A lower bound worked in full for phosphirane (C₂H₅P), (4e, 4o)

The model geometry is Cs, with these bond lengths in Å: C1–C2 1.49; each C–P 1.86; C1–H1, C2–H4 1.09; C1–H2, C2–H3 1.09; P–H5 1.43. Angles: H1–C1–C2 118°, H2–C1–C2 118°, H5–P–C1 95°. Dihedrals: P–C1–C2–H3 −107°, H1–C1–C2–P −110°, H5–P–C1–C2 about −92°. H is the Coulomb Hamiltonian of 4 electrons in the 4 natural orbitals of a ¹A′ CASSCF/def2-SVP solution, with 14 inner orbitals (10 a′, 4 a″) kept full.

Orbitals (Cs labels; main atomic weights):
1 (a′): σ(C1–H2, C2–H3); C 2p 47%, H2/H3 1s 41%
2 (a″): σ(C1–H2, C2–H3); H2/H3 1s 46%, C 2p 40%
3 (a′): σ*(C1–H2, C2–H3); H2/H3 1s 55%, C 2p 25%
4 (a″): σ*(C1–H2, C2–H3); H2/H3 1s 52%, C 2p 30%

With E_pq = Σ_σ a†_pσ a_qσ, and leaving out the constant energy of the nuclei and inner orbitals, H = Σ h_pq E_pq + ½ Σ (pq|rs)(E_pq E_rs − δ_qr E_ps). The integrals below, rounded to whole millihartrees (mEh), define this finite model, whose lower bounds say nothing about the continuum. Those not related to them by permutation symmetry are zero.
h₁₁ = −1826, h₂₂ = −1782, h₃₃ = −942, h₄₄ = −887, h₁₃ = 55, h₂₄ = 58
(11|11) = 454, (22|22) = 470, (33|33) = 471, (44|44) = 484, (11|22) = 460, (11|33) = 448, (11|44) = 454, (22|33) = 456, (22|44) = 463, (33|44) = 476
(12|12) = 221, (13|13) = 88, (14|14) = 76, (23|23) = 81, (24|24) = 93, (34|34) = 242
(11|13) = −17, (11|24) = −23, (12|14) = −3, (12|23) = 18, (12|34) = 218, (13|22) = −9, (13|24) = 90, (13|33) = −6, (13|44) = −14, (14|23) = 77, (14|34) = 1, (22|24) = −16, (23|34) = 23, (24|33) = −9, (24|44) = −19

Enclose its lowest singlet energy E by a trial state and a certificate short enough to check.

Energy bounds are rounded outwards (lower ones down, upper ones up), and floors on eigenvalues and the certificate's constant are rounded down. Gaps come from the printed energies.

The determinant Φ with occupations |2200⟩ has E₀ = 2h₁₁ + 2h₂₂ + (11|11) + (22|22) + 4(11|22) − 2(12|12) = −4894. These orthogonal functions have its spin:
E₃₁E₄₂Φ, with squared norm 4 and coupling to Φ 4(13|24) − 2(14|23) = 206
E₃₂²Φ/2, with coupling to Φ (23|23) = 81, lies −2h₂₂ + 2h₃₃ − (22|22) + (33|33) − 4(11|22) + 4(11|33) + 2(12|12) − 2(13|13) = 1899 above it
E₄₁²Φ/2, with coupling to Φ (14|14) = 76
E₄₂²Φ/2, with coupling to Φ (24|24) = 93
E₃₁²Φ/2, with coupling to Φ (13|13) = 88
On Φ and these, H − E₀ has the lower triangle [0; 206, 8340; 81, −590, 1899; 76, −590, 0, 2176; 93, −76, 242, 221, 2070; 88, −76, 221, 242, 0, 2049]. The coefficients 1, −0.03, −0.04, −0.04, −0.04, −0.03 give E ≤ −4894 − 19.0163/1.0093 ≤ −4912.84. Full CI, which is numerically exact, gives E ≤ −4925.297, so the correlation energy E₀ − E is 31.297 mEh.

On 4 electrons, H is a sum over pairs of K = (h + h′)/3 + v, where h and h′ act on the pair's two electrons and v is their repulsion. A singlet has on average 3 singlet and 3 triplet pairs. Each costs at least K's lowest eigenvalue for its spin (the D condition). The normalized pair 11 has 2×(−1826)/3 + 454 = −763.3, and 12 has (−1826 − 1782)/3 + 460 ± 221. Here are K's blocks, as rounded lower triangles, each with a floor on its eigenvalues that was proved by exact elimination.
Singlet 11, 13, 22, 24, 33, 44: [−763.3; 1.9, −386.7; 221.0, 25.5, −718.0; −4.2, 295.0, 4.7, −333.7; 88.0, 17.4, 81.0, 32.5, −157.0; 76.0, 1.4, 93.0, 0.5, 242.0, −107.3] ≥ −963.6
Singlet 12, 14, 23, 34: [−521.7; −6.7, −374.3; 27.3, 308.0, −371.0; 167.0, 5.3, 33.3, 108.3] ≥ −684.3
Triplet 12, 14, 23, 34: [−963.7; −0.7, −526.3; 8.7, 128.0, −533.0; 13.0, 3.3, 12.7, −375.7] ≥ −964.2
Triplet 13, 24: [−562.7; 141.0, −519.7] ≥ −683.9
So E ≥ −3×963.6 − 3×964.2 = −5783.4, a gap of 2742% of the correlation energy.

Holes give the Q condition. The full shell has the Fock elements F₁₁ = −1826 + 454 + 2×460 − 221 + 2×448 − 88 + 2×454 − 76 = 967, F₂₂ = −1782 + 470 + 2×460 − 221 + 2×456 − 81 + 2×463 − 93 = 1051, F₃₃ = −942 + 471 + 2×448 − 88 + 2×456 − 81 + 2×476 − 242 = 1878, F₄₄ = −887 + 484 + 2×454 − 76 + 2×463 − 93 + 2×476 − 242 = 1972, F₁₃ = −33 and F₂₄ = −61, and the energy tr(h + F) = 431. Its 4 holes have −F for h and the same repulsion, and form 3 singlet and 3 triplet pairs.
Singlet 11, 13, 22, 24, 33, 44: [−190.7; −8.5, −412.3; 221.0, 25.5, −230.7; −4.2, 295.0, 6.1, −451.7; 88.0, 7.1, 81.0, 32.5, −781.0; 76.0, 1.4, 93.0, 1.9, 242.0, −830.7] ≥ −1050.3
Singlet 12, 14, 23, 34: [8.3; −5.7, −449.7; 20.0, 308.0, −439.3; 167.0, −2.0, 34.3, −565.3] ≥ −756.0
Triplet 12, 14, 23, 34: [−433.7; 0.3, −601.7; 16.0, 128.0, −601.3; 13.0, −4.0, 11.7, −1049.3] ≥ −1050.1
Triplet 13, 24: [−588.3; 141.0, −637.7] ≥ −756.2
So E ≥ 431 − 3×1050.3 − 3×1050.1 = −5870.2, a gap of 3019%.

Subtracting squares first does better. Let γ_pq = ⟨E_pq⟩ and Γ_pq,rs = Σ_στ ⟨a†_pσ a†_qτ a_sτ a_rσ⟩ = Γ_qp,sr = Γ_rs,pq in a real state, so that ⟨H⟩ = Σ h_pq γ_pq + ½ Σ (pr|qs) Γ_pq,rs. ‖B‖² is ⟨B†B⟩ summed over any spin components, P†_pq = a†_p↑a†_q↓ + a†_q↑a†_p↓ (one term if p = q), and σ_pq = a†_p σ a_q with Pauli's matrices.
s₁ = ‖P†₁₂ + 0.09P†₃₄ + 0.02P†₂₃‖² = 2.017 − γ₁₁ − 1.0004γ₂₂ − 0.0085γ₃₃ − 0.0081γ₄₄ − 0.04γ₁₃ − 0.0036γ₂₄ + Γ₁₂,₁₂ + Γ₁₂,₂₁ + 0.0004Γ₂₃,₂₃ + 0.0004Γ₂₃,₃₂ + 0.0081Γ₃₄,₃₄ + 0.0081Γ₃₄,₄₃ + 0.04Γ₁₂,₂₃ + 0.04Γ₁₂,₃₂ + 0.18Γ₁₂,₃₄ + 0.18Γ₁₂,₄₃ + 0.0036Γ₂₃,₃₄ + 0.0036Γ₂₃,₄₃
s₂ = ‖P†₂₂ + 0.99P†₁₁ + 0.09P†₃₃ + 0.09P†₄₄‖² = 1.9963 − 0.9801γ₁₁ − γ₂₂ − 0.0081γ₃₃ − 0.0081γ₄₄ + 0.49005Γ₁₁,₁₁ + 0.5Γ₂₂,₂₂ + 0.00405Γ₃₃,₃₃ + 0.00405Γ₄₄,₄₄ + 0.99Γ₁₁,₂₂ + 0.0891Γ₁₁,₃₃ + 0.0891Γ₁₁,₄₄ + 0.09Γ₂₂,₃₃ + 0.09Γ₂₂,₄₄ + 0.0081Γ₃₃,₄₄
s₃ = ‖σ₁₂ + 0.75σ₂₁ − 0.23σ₂₃ + 0.09σ₁₄‖² = 1.6875γ₁₁ + 3γ₂₂ + 0.1587γ₃₃ + 0.0243γ₄₄ − 1.035γ₁₃ + 0.54γ₂₄ − 3.125Γ₁₂,₁₂ − 1.5625Γ₁₂,₂₁ − 0.0162Γ₁₄,₁₄ − 0.0081Γ₁₄,₄₁ − 0.1058Γ₂₃,₂₃ − 0.0529Γ₂₃,₃₂ − 4.5Γ₁₁,₂₂ − 0.405Γ₁₁,₂₄ − 0.36Γ₁₂,₁₄ + 0.345Γ₁₂,₂₃ + 0.69Γ₁₂,₃₂ − 0.18Γ₁₂,₄₁ + 1.38Γ₁₃,₂₂ + 0.0828Γ₁₃,₂₄ + 0.0414Γ₁₃,₄₂
s₄ = ‖σ₁₁ + 0.85σ₂₂ − 0.17σ₁₃‖² = 3γ₁₁ + 2.1675γ₂₂ + 0.0867γ₃₃ − 1.02γ₁₃ − 3Γ₁₁,₁₁ − 1.7Γ₁₂,₁₂ − 3.4Γ₁₂,₂₁ − 0.0578Γ₁₃,₁₃ − 0.0289Γ₁₃,₃₁ − 2.1675Γ₂₂,₂₂ + 1.02Γ₁₁,₁₃ + 0.578Γ₁₂,₂₃ + 0.289Γ₁₂,₃₂
s₅ = ‖E₂₄ + 0.89E₁₃ + 0.11E₃₁ + 0.1E₄₂‖² = 0.0121γ₁₁ + 0.01γ₂₂ + 0.7921γ₃₃ + γ₄₄ + 0.8042Γ₁₃,₃₁ + 1.01Γ₂₄,₄₂ + 0.1958Γ₁₁,₃₃ + 0.398Γ₁₂,₃₄ + 1.802Γ₁₄,₃₂ + 0.2Γ₂₂,₄₄
s₆ = ‖E₂₃ + 0.83E₁₄ + 0.08E₃₂ + 0.06E₄₁‖² = 0.0036γ₁₁ + 0.0064γ₂₂ + γ₃₃ + 0.6889γ₄₄ + 0.6925Γ₁₄,₄₁ + 1.0064Γ₂₃,₃₂ + 0.0996Γ₁₁,₄₄ + 0.2528Γ₁₂,₄₃ + 1.6696Γ₁₃,₄₂ + 0.16Γ₂₂,₃₃
s₇ = ‖σ₂₁ − 0.68σ₁₂ − 0.61σ₁₄ + 0.07σ₂₃‖² = 3γ₁₁ + 1.3872γ₂₂ + 0.0147γ₃₃ + 1.1163γ₄₄ + 0.42γ₁₃ + 2.4888γ₂₄ − 2.9248Γ₁₂,₁₂ − 1.4624Γ₁₂,₂₁ − 0.7442Γ₁₄,₁₄ − 0.3721Γ₁₄,₄₁ − 0.0098Γ₂₃,₂₃ − 0.0049Γ₂₃,₃₂ + 4.08Γ₁₁,₂₂ + 3.66Γ₁₁,₂₄ − 1.6592Γ₁₂,₁₄ − 0.14Γ₁₂,₂₃ − 0.28Γ₁₂,₃₂ − 0.8296Γ₁₂,₄₁ + 0.2856Γ₁₃,₂₂ + 0.1708Γ₁₃,₂₄ + 0.0854Γ₁₃,₄₂

In ⟨H⟩ − 331.8s₁ − 330s₂ − 25s₃ − 20.4s₄ − 179.4s₅ − 179s₆ − s₇, these coefficients change:
constant: −2.017×331.8 − 1.9963×330 ≥ −1328.02
γ₁₁: −1826 + 331.8 + 0.9801×330 − 1.6875×25 − 3×20.4 − 0.0121×179.4 − 0.0036×179 − 3×1 ≈ −1279.97
γ₂₂: −1782 + 1.0004×331.8 + 330 − 3×25 − 2.1675×20.4 − 0.01×179.4 − 0.0064×179 − 1.3872×1 ≈ −1243.61
γ₃₃: −942 + 0.0085×331.8 + 0.0081×330 − 0.1587×25 − 0.0867×20.4 − 0.7921×179.4 − 179 − 0.0147×1 ≈ −1263.36
γ₄₄: −887 + 0.0081×331.8 + 0.0081×330 − 0.0243×25 − 179.4 − 0.6889×179 − 1.1163×1 ≈ −1186.08
γ₁₃: 110 + 0.04×331.8 + 1.035×25 + 1.02×20.4 − 0.42×1 ≈ 169.54
γ₂₄: 116 + 0.0036×331.8 − 0.54×25 − 2.4888×1 ≈ 101.21
Γ₁₁,₁₁: 227 − 0.49005×330 + 3×20.4 ≈ 126.48
Γ₁₂,₁₂: 460 − 331.8 + 3.125×25 + 1.7×20.4 + 2.9248×1 ≈ 243.93
Γ₁₂,₂₁: 221 − 331.8 + 1.5625×25 + 3.4×20.4 + 1.4624×1 ≈ −0.92
Γ₁₃,₁₃: 448 + 0.0578×20.4 ≈ 449.18
Γ₁₃,₃₁: 88 + 0.0289×20.4 − 0.8042×179.4 ≈ −55.68
Γ₁₄,₁₄: 454 + 0.0162×25 + 0.7442×1 ≈ 455.15
Γ₁₄,₄₁: 76 + 0.0081×25 − 0.6925×179 + 0.3721×1 ≈ −47.38
Γ₂₂,₂₂: 235 − 0.5×330 + 2.1675×20.4 ≈ 114.22
Γ₂₃,₂₃: 456 − 0.0004×331.8 + 0.1058×25 + 0.0098×1 ≈ 458.52
Γ₂₃,₃₂: 81 − 0.0004×331.8 + 0.0529×25 − 1.0064×179 + 0.0049×1 ≈ −97.95
Γ₂₄,₄₂: 93 − 1.01×179.4 ≈ −88.19
Γ₃₃,₃₃: 235.5 − 0.00405×330 ≈ 234.16
Γ₃₄,₃₄: 476 − 0.0081×331.8 ≈ 473.31
Γ₃₄,₄₃: 242 − 0.0081×331.8 ≈ 239.31
Γ₄₄,₄₄: 242 − 0.00405×330 ≈ 240.66
Γ₁₁,₁₃: −34 − 1.02×20.4 ≈ −54.81
Γ₁₁,₂₂: 221 − 0.99×330 + 4.5×25 − 4.08×1 = 2.72
Γ₁₁,₂₄: −6 + 0.405×25 − 3.66×1 ≈ 0.47
Γ₁₁,₃₃: 88 − 0.0891×330 − 0.1958×179.4 ≈ 23.47
Γ₁₁,₄₄: 76 − 0.0891×330 − 0.0996×179 ≈ 28.77
Γ₁₂,₁₄: −46 + 0.36×25 + 1.6592×1 ≈ −35.34
Γ₁₂,₂₃: 36 − 0.04×331.8 − 0.345×25 − 0.578×20.4 + 0.14×1 ≈ 2.45
Γ₁₂,₃₂: −18 − 0.04×331.8 − 0.69×25 − 0.289×20.4 + 0.28×1 ≈ −54.14
Γ₁₂,₃₄: 180 − 0.18×331.8 − 0.398×179.4 ≈ 48.87
Γ₁₂,₄₁: −6 + 0.18×25 + 0.8296×1 ≈ −0.67
Γ₁₂,₄₃: 154 − 0.18×331.8 − 0.2528×179 ≈ 49.02
Γ₁₃,₂₂: 36 − 1.38×25 − 0.2856×1 ≈ 1.21
Γ₁₃,₂₄: 436 − 0.0828×25 − 0.1708×1 ≈ 433.76
Γ₁₃,₄₂: 154 − 0.0414×25 − 1.6696×179 − 0.0854×1 ≈ −145.98
Γ₁₄,₃₂: 180 − 1.802×179.4 ≈ −143.28
Γ₂₂,₃₃: 81 − 0.09×330 − 0.16×179 = 22.66
Γ₂₂,₄₄: 93 − 0.09×330 − 0.2×179.4 = 27.42
Γ₂₃,₃₄: 46 − 0.0036×331.8 ≈ 44.81
Γ₂₃,₄₃: −18 − 0.0036×331.8 ≈ −19.19
Γ₃₃,₄₄: 242 − 0.0081×330 ≈ 239.33
Sharing each, unrounded, among its equal moments gives new integrals, and a new K.
Singlet 11, 13, 22, 24, 33, 44: [−600.35; 1.20, −454.28; 2.72, 0.86, −600.64; 0.33, 143.89, 1.23, −435.09; 23.47, 31.47, 22.66, 32.53, −373.91; 28.77, 1.41, 27.42, −3.02, 239.33, −309.39] ≥ −603.25
Singlet 12, 14, 23, 34: [−598.18; −1.14, −414.25; 2.41, 146.36, −475.09; 48.95, 15.26, 29.67, −103.85] ≥ −603.19
Triplet 12, 14, 23, 34: [−596.35; −0.47, −319.48; 0.04, 289.64, −279.18; −0.08, 13.26, 15.13, −582.48] ≥ −596.38
Triplet 13, 24: [−342.91; 289.87, −258.70] ≥ −593.72
So E ≥ −1328.02 − 3×603.25 − 3×596.38 = −4926.91, a gap of 5.2%, and with the short trial state −4926.91 ≤ E ≤ −4912.84.

What each square buys, with the weights optimized afresh each time:
square | E ≥ with those up to it | E ≥ with all but it
s₁ | −5365 | −5368
s₂ | −4990.2 | −5139
s₃ | −4950.5 | −4963.9
s₄ | −4938.6 | −4950.1
s₅ | −4933.7 | −4938.6
s₆ | −4926.9 | −4933.7
s₇ | −4926.7 | −4926.9

A semidefinite program over all squares of aa, a†a† and a†a (DQG) certifies −4925.313 (a gap of 0.051%, in 0.03 s). Adding T1 and T2′, the sums of two squares of cubic operators whose three-electron terms cancel, gives −4925.298 (exact but for rounding).